Temple and Schur bounds for Fe₃ as a triangle

Site 1 is Fe²⁺ (s = 2); sites 2, 3 are Fe³⁺ (s = 5/2). H = Σ J Sᵢ·Sⱼ over 3 bonds (model values, cm⁻¹):
J = 50 on 2–3
J = 10 on 1–3
J = 8 on 1–2
Bound E(S), the lowest energy of total spin S, and find the ground state's spin.

Bounds are rounded outwards (lower ones down, upper ones up), and the terms of Schur's sum are rounded up. Errors and differences come from the printed numbers.

With S(…) summing spins, H is H₀ = 50 S₂·S₃ + 8 S₁·S(2,3) plus V = 2 S₁·S₃. If S(2,3) has spin a, H₀ has Kambe's levels ε = 21 a(a+1) + 4 S(S+1) − 461.5. Also 2 S₁·S₃ ≥ −2×2×(5/2 + 1) = −14.

By Weyl, a sector's nth level is at least its nth ε − 14; ρ is this bound for n = 2. Its first Kambe state has ⟨H⟩ = η ≥ E, where each bond of V adds J × projection factors × the dot product of the groups it joins. V's squared elements w to other states follow from 6j symbols, and only nonzero ones are listed. Temple gives E ≥ η − Σw/(ρ − η) if η < ρ. The Schur complement gives E ≥ L if L < ρ and Σ w/(ε − 14 − L) ≤ η − L.

S = 2, 5 multiplets: a = 0 at ε = −437.5, 1 at −395.5, 2 at −311.5, 3 at −185.5, …
  η = −437.5 + 0 = −437.5, and ρ = −409.5.
  To a = 1 at −395.5: w = 2²×35/2 = 70
  Temple: E ≥ −437.5 − 70/28 ≥ −440.00.
  Schur: L = −439.81 works, as 70/30.31 ≤ 2.30947 ≤ 2.31.

S = 1, 3 multiplets: a = 1 at ε = −411.5, 2 at −327.5, 3 at −201.5.
  η = −411.5 + 2×(1/2)×(−3) = −414.5, and ρ = −341.5.
  To a = 2 at −327.5: w = 2²×24/5 = 19.2
  Temple: E ≥ −414.5 − 19.2/73 ≥ −414.77.
  Schur: L = −414.77 works, as 19.2/73.27 ≤ 0.263 ≤ 0.27.

Diagonalization certifies −439.15503 ≤ E(2) ≤ −439.15502. Errors from that upper end, relative to η − E ≈ −437.5 + 439.15502 = 1.65502, with Schur and Ritz keeping the lowest Kambe states exactly:
  Weyl: ≥ −451.5 (746%)
  Temple: ≥ −440.00 (51%)
  1 state: ≥ −439.81 (40%), ≤ −437.5 (100%)
  2 states: ≥ −439.1564 (0.083%), ≤ −439.141 (0.85%)
  3 states: ≥ −439.15504 (<0.01%), ≤ −439.15501 (<0.01%)
With the true second level, about −395.3924, in place of ρ, Temple's formula would give −437.5 − 70/42.1076 ≈ −439.1624, an error of 0.45%.

For other spins Weyl gives E(3) ≥ −385.5 from a = 1, E(0) ≥ −349.5 from a = 2, E(4) ≥ −269.5 from a = 2, and no less for the rest. So S = 2 is lowest, by between −414.77 + 439.15502 = 24.38502 and −414.5 + 439.15503 = 24.65503 cm⁻¹.